A Delsarte–Yudin test of the axes through the 3-element subsets of 10 objects as a ground state of 1/(r² + 1) on ℝP⁸

N = 120 undirected axes in ℝ⁹ act as classical particles. Two at an angle θ have the distance r = sin θ. The energy E sums 1/(r² + 1) over all 7140 pairs, and E₀ is its minimum. The candidate is the axes through the vectors in ℝ¹⁰ with 3 entries 7 and 7 entries −3, normalized, in the hyperplane of zero sum.

Bounds are rounded outwards (lower ones down, upper ones up). Unlike other decimals, differences from a bound (also as percentages) use its printed value.

Each has squared length 210. Moving j of the positive entries, in C(3, j) C(7, j) ways, lowers the dot product by 100j, so the inner product of the unit vectors is 1 − (10/21)j. For axes these inner products are squared.

With t = cos²θ, a pair has f(t) = 1/(2 − t). The zonal polynomials of ℝP⁸ are P₁ = (9t − 1)/8, P₂ = (143t² − 66t + 3)/80, P₃ = (221t³ − 195t² + 39t − 1)/64, P₄ = (969t⁴ − 1292t³ + 510t² − 60t + 1)/128, P₅ = (37145t⁵ − 66861t⁴ + 40698t³ − 9690t² + 765t − 9)/2048, … Decimals are calculated from unrounded values, and then rounded.
t | partners n | f | P₁ | P₂ | P₃ | P₄ | P₅
1/441 | 63 | 441/881 | −6/49 | 6931/194481 | −0.014259 | 0.0067699 | −0.0035716
9/49 | 35 | 49/89 | 4/49 | −129/2401 | 1754/117649 | 12701/5764801 | −0.0056351
121/441 | 21 | 441/761 | 9/49 | −10559/194481 | −0.0064762 | 0.013563 | −0.0044493
So E/N = ½ Σ n f = 31.48747. The candidate's structure factors S_k = 1 + Σ n P_k are S₁ = 0, S₂ = 2080/9261, S₃ = 0.48750, S₄ = 1.7884, S₅ = 0.48433, so it's a 1-design. Any configuration's S_k are sums of squares, and for h = Σ c_k P_k,
2E/N = 120c₀ − h(1) + Σ n (f − h) + Σ_(k≥1) c_k S_k.
A bound needs h ≤ f and c₁, c₂, … ≥ 0.

Interpolating f at its own 1/441, 1/441, 9/49, 9/49, 121/441, 121/441 gives Newton coefficients 441/881, 194481/776161, 0.1379531, 0.0759517, 0.04401406, 0.02550618, and h = 0.5325231 + 0.2912327 P₁ + 0.1176929 P₂ + 0.03853481 P₃ + 0.009701263 P₄ + 0.00140629 P₅. It proves E₀/N ≥ 31.4558, and misses the candidate by (c₂S₂ + c₃S₃ + c₄S₄ + c₅S₅)/2 ≈ 0.032.

In an ideal 2-design, the 119 partners would have Σt = 37/3, Σt² = 29/11. Radau quadrature puts them at 0 and the root of 407t − 87, that is at 0, 0.2138, with weights 61.3, 57.7. Let h touch f nearby. The divided differences of f at 0, 1/5, 1/5 are
order 0: 1/2, 5/9, 5/9
order 1: 5/18, 25/81
order 2: 25/162
Newton's products expand as
t = 1/9 + (8/9) P₁
t(t − 1/5) = 4/495 + (136/585) P₁ + (80/143) P₂
So h = 4267/8019 + (2680/9477) P₁ + (1000/11583) P₂. The slack f − h = (25/162)t(t − 1/5)²/(2 − t) is nonnegative on [0, 1). Hence E₀/N ≥ (120c₀ − h(1))/2 = (120 × 4267/8019 − 73/81)/2, and
31.4760 ≤ E₀/N ≤ 31.4875.

These bounds differ by 0.0115, which is 5.8% of the 0.198 saved over random positions. Of the slack, 1.9% comes from t = 1/441, 0.6% from t = 9/49, 12.5% from t = 121/441 and 85.0% from S₂. The candidate is not a ground state: numerical descent reaches a verified E/N ≤ 31.4789, which is below the candidate's E/N by 0.00857, or 75% of the gap. So 31.4760 ≤ E₀/N ≤ 31.4789.

Lower degrees give 31.37 (degree 1, contacts at 0.104).